Local energies of the compass chain in a field

Each cell n ∈ ℤ has two spins ½, with Pauli matrices (Xₙ, Yₙ, Zₙ) and (X′ₙ, Y′ₙ, Z′ₙ), and

H = Σₙ [−ZₙZ′ₙ − 2 X′ₙXₙ₊₁ − Xₙ − X′ₙ].

Bound the ground-state energy per cell, e, by Barta's inequality with Jastrow functions.

Bounds are rounded outwards (lower ones down, upper ones and ⟨H⟩ up), but a fraction's decimal after ≈ is rounded to the nearest. Gaps come from the printed bounds.

No off-diagonal element in the z basis is positive. The ground state is then nonnegative, so for any ψ > 0, e is an average of the local energy Hψ/ψ per cell over configurations, and at least its minimum. A pattern lists the sites in the order 1, 1′, 2, … and repeats.

For ψ = 1 the local energy is −5 on ↑↑, −3 on ↑↓, −4 on ↑↑↑↓ and −13/3 on ↑↑↑↑↑↓, and a search of all patterns finds nothing lower than −5.

For ψ = Πₙ u^((1/2) ZₙZ′ₙ), lowering Z′ₙ and lowering Zₙ₊₁ multiplies ψ by u^(−Zₙ − Z′ₙ₊₁); lowering Z′ₙ and raising Zₙ₊₁, by u^(−Zₙ + Z′ₙ₊₁); lowering Zₙ, by u^(−Z′ₙ); lowering Z′ₙ, by u^(−Zₙ) (with the values before the move).

pattern | local energy | at u = 7/6
↑↑ | −1 − 2(u⁻² + u⁻¹) | −4.1837
↑↓ | 1 − 2(u + u²) | −4.0556
↑↑↑↓ | −2 − u⁻¹ − u | −4.0238
↑↑↑↑↑↓ | −5/3 − (2/3)(u⁻² + u) − (4/3)u⁻¹ | −4.0771

Each piece of the local energy depends on at most four consecutive spins, so a configuration is a path through overlapping words, and the lowest is a cycle. The table shows a few, including the lowest from a search of them all, the pattern ↑↑, so e ≥ −205/49 ≈ −4.1837.

A matrix-product state of bond dimension 4 gives e ≤ −4.083327. Each row below optimizes one factor for every product of z components of its type and of even degree. Distances count places in the order above. The factors printed above were simplified, so a row of the same type can do better. A gap is the distance to −4.083327 as a fraction of |e| ≈ 4.083327.

products | factors | e ≥ | gap | some lowest patterns | ⟨H⟩ in ψ | time
pairs, distance ≤ 1 | 2 | −4.137 | 1.3% | ↑↑, ↑↓, ↑↑↓↓ | −4.08311 | 0.01 s
pairs, distance ≤ 2 | 4 | −4.137 | 1.3% | ↑↑, ↑↓, ↑↑↓↓ | −4.08311 | 0.01 s
pairs, distance ≤ 3 | 6 | −4.137 | 1.3% | ↑↑, ↑↓, ↑↑↓↓ | −4.08311 | 0.01 s
pairs, distance ≤ 4 | 8 | −4.137 | 1.3% | ↑↑, ↑↓, ↑↑↓↓ | −4.08311 | 0.03 s
pairs, distance ≤ 5 | 10 | −4.137 | 1.3% | ↑↑, ↑↓, ↑↑↓↓ | −4.08311 | 0.07 s
pairs, distance ≤ 6 | 12 | −4.137 | 1.3% | ↑↑, ↑↓, ↑↑↓↓ | not computed | 0.4 s
degree ≤ 4, distance ≤ 3 | 8 | −4.0875 | 0.10% | ↑↑, ↑↑↑↓, ↑↑↓↓ | −4.08332 | 0.05 s
degree ≤ 4, distance ≤ 4 | 16 | −4.0875 | 0.10% | ↑↑, ↑↑↑↓, ↑↑↓↓ | −4.08332 | 0.05 s

So local energies and that state give −4.0875 ≤ e ≤ −4.083327. The lower bound comes from the optimized factors of the row “degree ≤ 4, distance ≤ 3”, by a separate certificate that is not printed. For comparison, locally translation-invariant density matrices on seven spins give e ≥ −4.083328 (0.3 s). Altogether, with those density matrices, −4.083328 ≤ e ≤ −4.083327.